Heisenberg triangular-lattice fragment of six spins with a staggered mode

With Pauli matrices X, Y, Z, and no cut-off on the quanta, whose energy is the unit,
H = h + a†a + gV(a + a†), g = 0.2,
h = 0.5(Z₁ + Z₂ + Z₃ + Z₄ + Z₅ + Z₆) + 0.25(X₁X₂ + Y₁Y₂ + Z₁Z₂ + X₁X₆ + Y₁Y₆ + Z₁Z₆ + X₂X₃ + Y₂Y₃ + Z₂Z₃ + X₂X₅ + Y₂Y₅ + Z₂Z₅ + X₂X₆ + Y₂Y₆ + Z₂Z₆ + X₃X₄ + Y₃Y₄ + Z₃Z₄ + X₃X₅ + Y₃Y₅ + Z₃Z₅ + X₄X₅ + Y₄Y₅ + Z₄Z₅),
V = Z₁ − Z₂ + Z₃ − Z₄ + Z₅ − Z₆.
Enclose the lowest energy E.

Bounds are rounded outwards (lower ones down, upper ones up). Gaps come from the printed numbers.

h has the lowest level −2.930. With |A|² = A†A, dropping |a + gV|² leaves h − 0.04V² ≥ −3.397, where
V² = 6 − 2(Z₁Z₂ − Z₁Z₃ + Z₁Z₄ − Z₁Z₅ + Z₁Z₆ + Z₂Z₃ − Z₂Z₄ + Z₂Z₅ − Z₂Z₆ + Z₃Z₄ − Z₃Z₅ + Z₃Z₆ + Z₄Z₅ − Z₄Z₆ + Z₅Z₆).
The bound ignores the commutators
C = [h, V] = i(X₁Y₂ − Y₁X₂ + X₁Y₆ − Y₁X₆ − X₂Y₃ + Y₂X₃ − X₂Y₅ + Y₂X₅ + X₃Y₄ − Y₃X₄ − X₄Y₅ + Y₄X₅),
D = [V, C] = −4(X₁X₂ + Y₁Y₂ + X₁X₆ + Y₁Y₆ + X₂X₃ + Y₂Y₃ + X₂X₅ + Y₂Y₅ + X₃X₄ + Y₃Y₄ + X₄X₅ + Y₄Y₅),
C†C = 12 − 2(Z₁Z₂ − X₁X₃ − Y₁Y₃ − X₁X₅ − Y₁Y₅ + Z₁Z₆ + Z₂Z₃ + Z₂Z₅ − X₂X₆ − Y₂Y₆ + Z₃Z₄ + Z₄Z₅) + 4(X₂X₄ + Y₂Y₄ + X₃X₅ + Y₃Y₅) + 2(X₁Y₂X₃Y₄ − X₁Y₂Y₃X₄ − Y₁X₂X₃Y₄ + Y₁X₂Y₃X₄ − X₁X₂Y₃Y₆ + X₁Y₂X₃Y₆ + Y₁X₂Y₃X₆ − Y₁Y₂X₃X₆ − X₁Y₂X₄Y₅ + X₁Y₂Y₄X₅ + Y₁X₂X₄Y₅ − Y₁X₂Y₄X₅ − X₁X₂Y₅Y₆ + X₁Y₂X₅Y₆ + Y₁X₂Y₅X₆ − Y₁Y₂X₅X₆ + X₁X₃Y₄Y₆ − X₁Y₃X₄Y₆ − Y₁X₃Y₄X₆ + Y₁Y₃X₄X₆ − X₁X₄Y₅Y₆ + X₁Y₄X₅Y₆ + Y₁X₄Y₅X₆ − Y₁Y₄X₅X₆ − X₂X₃Y₄Y₅ − X₂Y₃Y₄X₅ − Y₂X₃X₄Y₅ − Y₂Y₃X₄X₅) + 4(X₂Y₃X₄Y₅ + Y₂X₃Y₄X₅).

Eigenstates have ⟨[H, Va]⟩ = ⟨(C − V)a − gV²⟩ = 0. Adding cg times this and its adjoint turns the square into |a + g(1 − c)V − gcC|², and leaves h − g²[(1 + c²)V² − c(1 − c)D + c²C†C]. Its lowest level, a lower bound on E for any c, is at least −3.347 at c = 0.1, −3.337 at 0.15, −3.335 at 0.2, −3.343 at 0.25 and −3.360 at 0.3 (near the best of eleven values tried, 20 ms in all). For c = 0.2 the operator is
h − 0.0416V² + 0.0064D − 0.0016C†C.

The adiabatic bound works with the coordinate q = (a + a†)/2 instead. The zero-point energy of an oscillator of frequency κ gives a†a ≥ (1 − κ²)q² − (1 − κ)/2, and what is left can be minimized at each q. The lowest level of h + 0.4qV is concave in q, so it lies above its chords, and its slope is at most 2.4 in size. At q = −1.4, −1.2, …, 1.4 it is at least −4.812, −4.379, −3.959, −3.556, −3.247, −2.979, −2.818, −2.93, −3.117, −3.345, −3.598, −3.866, −4.146, −4.433, −4.812. With κ = 0.4 the worst piece is −2.746 − 1.4q + 0.84q² − 0.3, at q ≈ 0.833, so E ≥ −3.630. A finer and wider grid gives −3.629 at κ = 0.4, and a coherent state at q = 0.65 gives E ≤ −3.240.

Ritz gives −3.179 with 1 quantum, −3.256 with 2 and −3.28151 with 4. From below, E ≥ x if every 64×64 pivot Fₙ = h + n − x − (n + 1)g²VFₙ₊₁⁻¹V is positive, where a completed square shows Fₙ ≥ n/2 for large n. With that and Ritz at 18 quanta, E is in [−3.2822112, −3.2822111] (0.1 s). Relative to the shift from h's level (≈ 0.352) the gaps are 33% (square), 15% (commutator) and 99% (adiabatic).

uncertified means | h | V² | D | C†C
lowest level at c = 0 | −2.90 | 12.44 | 17.05 | 13.99
at c = 0.2 | −2.87 | 12.91 | 15.48 | 14.18
Ritz state, with ⟨a†a⟩ ≈ 0.40 | −2.82 | 13.11 | 13.87 | 16.14

As g varies, with the lower bounds on the left:
g | square | commutator (c) | adiabatic (κ) | E | coherent state
0.05 | −2.957 | −2.952 (0.2) | −3.045 (0.88) | [−2.948, −2.947] | −2.940
0.1 | −3.040 | −3.021 (0.2) | −3.195 (0.7) | [−3.003, −3.002] | −2.978
0.15 | −3.184 | −3.144 (0.2) | −3.384 (0.55) | [−3.109, −3.108] | −3.067
0.2 | −3.397 | −3.335 (0.2) | −3.629 (0.4) | [−3.283, −3.282] | −3.240
0.3 | −4.720 | −4.640 (0.1) | −5.003 (0.1) | [−4.538, −4.537] | −4.521
0.4 | −7.046 | −6.998 (0.05) | −7.422 (0.05) | [−6.939, −6.938] | −6.931